A two-dimensional electron and a repulsive charge in a magnetic field: moment bounds

In effective atomic units H = ½(p + A)² + 1/r in the continuum plane, with A_φ = r and no spin. Enclose E, the lowest level that goes as e^(imφ) with m = −3.

Bounds are rounded outwards (lower ones down, upper ones up). Gaps and percentages come from the printed numbers.

The radial potential is 4.5/r² + 1/r − 3 + ½r². Without the charge, the lowest radial function is g = r³ exp(−½r²), at 1. Write E = 1 − b. Then b < 0, and g as a trial gives b ≥ −0.554 > −1.

The true radial function ψ is positive, so μⱼ = ∫rʲgψ dr are moments of a positive measure. Testing the equation against rʲg gives (b + j)μⱼ₊₁ = −μⱼ + ½j(j + 6)μⱼ₋₁. From μ₀ = 1,
  μ₁ = −1/b
  μ₂ = (−μ₁ + (7/2)μ₀)/(b + 1) = (2 + 7b)/[2b(1 + b)]
  μ₃ = (−μ₂ + 8μ₁)/(b + 2) = (−18 − 23b)/[2b(1 + b)(2 + b)]
  μ₄ = (−μ₃ + (27/2)μ₂)/(b + 3) = (144 + 478b + 189b²)/[4b(1 + b)(2 + b)(3 + b)]
  μ₅ = (−μ₄ + 20μ₃)/(b + 4) = (−2304 − 3958b − 1109b²)/[4b(1 + b)(2 + b)(3 + b)(4 + b)]
  μ₆ = (−μ₅ + (55/2)μ₄)/(b + 5) = (36288 + 120996b + 70088b² + 10395b³)/[8b(1 + b)(2 + b)(3 + b)(4 + b)(5 + b)]

So every Hankel determinant of the moments is positive. Each is cleared of positive factors here, and solved within the interval left so far.
  μ₀μ₂ − μ₁²: −2 + 7b² > 0, so b ≤ −0.53452.
  μ₁μ₃ − μ₂²: 28 + 22b − 80b² − 49b³ > 0, so b ≥ −0.54775.
  3×3, from μ₀ to μ₄: −96 + 72b + 1044b² + 440b³ − 2174b⁴ − 2103b⁵ − 490b⁶ > 0, so b ≤ −0.54305.
  3×3, from μ₁ to μ₅: 25056 + 94944b + 76056b² − 178104b³ − 441940b⁴ − 357830b⁵ − 121389b⁶ − 14602b⁷ > 0, so b ≥ −0.54332.
  4×4, from μ₀ to μ₆: 2426112 + 18358272b + 31062336b² − 61076928b³ − 241192800b⁴ − 180504512b⁵ + 226502792b⁶ + 533638200b⁷ + 451268128b⁸ + 206557764b⁹ + 53845107b¹⁰ + 7499184b¹¹ + 432180b¹² > 0, so b ≤ −0.54321.

To illustrate, take b a little off the final result. At b = −0.55, μ₁ to μ₃ are 1.81818, 3.73737 and 7.45385, and the matrix from μ₁ has pivots 1.82 and −0.23. At b = −0.53, μ₁ to μ₂ are 1.88679 and 3.43236, and the matrix from μ₀ has pivots 1.00 and −0.13. So both are excluded.

Exact root isolation continues this, with abs(b) taken at the last upper bound:
last moment | degree in b | b ≥ | b ≤ | gap/abs(b) | seconds
μ₂ | 2 | −0.554 | −0.534 | 0.037 | <0.001
μ₃ | 3 | −0.548 | −0.534 | 0.026 | 0.001
μ₄ | 6 | −0.5478 | −0.5430 | 0.0088 | 0.003
μ₅ | 7 | −0.54332 | −0.54305 | 5.0e-4 | 0.003
μ₆ | 12 | −0.54332 | −0.54321 | 2.0e-4 | 0.007
μ₇ | 14 | −0.5432204 | −0.5432122 | 1.5e-5 | 0.007
μ₈ | 20 | −0.5432204 | −0.5432170 | 6.3e-6 | 0.01
μ₉ | 22 | −0.54321736 | −0.54321703 | 6.1e-7 | 0.02
So 1.54321703 ≤ E ≤ 1.54321736. First-order theory gives b ≈ −Γ(7/2)/Γ(4) ≈ −0.5539, which overstates the repulsion by 2.0%.